Is there a gap in a four-state chain with the moves 03 ↔ 21 and 22 ↔ 31?

Each site of an infinite chain has the states |0⟩, |1⟩, |2⟩, |3⟩, and H = Σhᵢ, where hᵢ acts on 2 consecutive sites as P₁ + 2P₂ + P₃, with orthogonal projectors on
P₁: 3|03⟩ − 2|21⟩
P₂: 2|22⟩ + |31⟩
P₃: |01⟩
Bound Δ, the infimum of the positive spectrum over all finite defects and domain walls between zero-energy states.

All bounds are rounded outwards (lower ones down, upper ones up). The percentage width comes from the printed bounds, as does the percentage after “at least”, which is rounded down.

The moves conserve the count N(1) + 2N(2) + 3N(3). Up to period 3, the repeating patterns on which no term acts are 0, 1, 3, 02, 23, 002, 023 and 233.

Upper bounds. H maps a finite defect in such patterns only to other shapes and positions of it, and any positive level among these is at least Δ (z is the Bloch phase per step, tried at ±1). A search of hundreds of defects for low levels gave these examples:
- …0202 2 111… and …2020 3 111… form a closed class, which travels in steps of 2. On it 65H = [[124,52−30z⁻¹], [52−30z,71]]. At z = −1 the lowest level is (195 − √29705)/130 ≤ 0.1743.
- …333 1112 000…, …333 22112 000…, …333 20312 000…, …333 20222 000… and …333 20231 000… form a closed class, which stays in place. On it 65H = [[26,52,0,0,0], [52,124,−30,0,0], [0,−30,71,52,0], [0,0,52,208,52], [0,0,0,52,26]]. Here there is 1 zero mode, and the next level is at most 0.1470, a root of 1625x⁴ − 11375x³ + 23840x² − 15020x + 1728.
- …000 20222 000…, …000 20312 000…, …000 20231 000…, …000 22112 000…, …000 31112 000… and …000 211112 000… form a closed class, which stays in place. On it 65H = [[208,52,52,0,0,0], [52,71,0,−30,0,0], [52,0,26,0,0,0], [0,−30,0,124,52,0], [0,0,0,52,71,−30], [0,0,0,0,−30,20]]. Here there is 1 zero mode, and the next level is at most 0.1301.
- …0202 22 000… reaches more than 1000 shapes. Keeping 3, 10, 40, 200, 1000 of them, always adding the narrowest neighbour (widths up to 3, 10, 40, 200, 1000), and minimizing ⟨H²⟩/⟨H⟩, which ignores zero modes, gives Δ ≤ 0.215, 0.11422, 0.113784, 0.113784, 0.113784.

On 3 sites, h₁+h₂ splits the strings on which it acts into connected classes:
001 (and 7 more with this spectrum): 1
003 021 (and 5 more with this spectrum): [[9,−6], [−6,4]]/13, eigenvalues 0, 1
022 031 211: [[104,52,0], [52,71,−30], [0,−30,20]]/65, characteristic polynomial x(65x² − 195x + 112), eigenvalues 0, 0.774, 2.23
122 131 (and 3 more with this spectrum): [[8,4], [4,2]]/5, eigenvalues 0, 2
203 221 311: [[45,−30,0], [−30,124,52], [0,52,26]]/65, characteristic polynomial x(65x² − 195x + 98), eigenvalues 0, 0.638, 2.36
222 231 312: [[16,4,4], [4,2,0], [4,0,2]]/5, eigenvalues 0, 2/5, 18/5

Lower bounds. Let εₘ be the least nonzero level of m consecutive terms with open ends. Terms more than 1 apart commute, so their products are ≥ 0, and ‖h‖ ≤ 2. Squaring the block and adding its translates, as Knabe did, then gives Δ ≥ (mεₘ − 2)/(m − 1), which no length below makes positive. More flexibly, a semidefinite program makes Σᵢⱼhᵢhⱼ/(m − |i − j|) − γΣhᵢ/m + Y⊗1 − 1⊗Y ≥ 0 on the block, where Y acts on the excited states of m − 1 terms, within each class of strings that they connect. Over all translates Y cancels and only distant products are missing, so H² ≥ γH and Δ ≥ γ.
m | largest matrix | εₘ ≥ | in the class of | unknowns in Y | γ | seconds
2 | 3 | 2/5 | 222 | 3 | fails (≈ −1.2) | 0.03
3 | 5 | 0.2141 | 0222 | 27 | fails (≈ −0.075) | 0.07
4 | 8 | 0.1469 | 20222 | 180 | 0.0762 | 2
5 | 13 | 0.1300 | 020222 | 1068 | 0.113783 | 8

What mattered at m = 5. Each version of that inequality is limited by a worst block state (uncertified), whose products at distance 0, 1, … add up to about the best γ, in units of its energy. With Y = 0 it has 1, 5, 23, 40, 31% of its energy on successive terms, whereas Y forces equal shares.
version | % of its energy in the leading parts of h | products by distance | γ
Y = 0 | P₂: 76, P₁: 24 | 1.757, −2.022, ≈0, ≈0, ≈0 | none
no products beyond distance 1 | P₂: 100 | 2.000, −2.381 | none
full | P₂: 60, P₁: 40 | 1.602, −1.488, ≈0, ≈0, ≈0 | 0.113783

So 0.113783 ≤ Δ ≤ 0.113784, a width of under 0.001% of the upper bound. The level ε₅ exceeds Δ by at least 14%.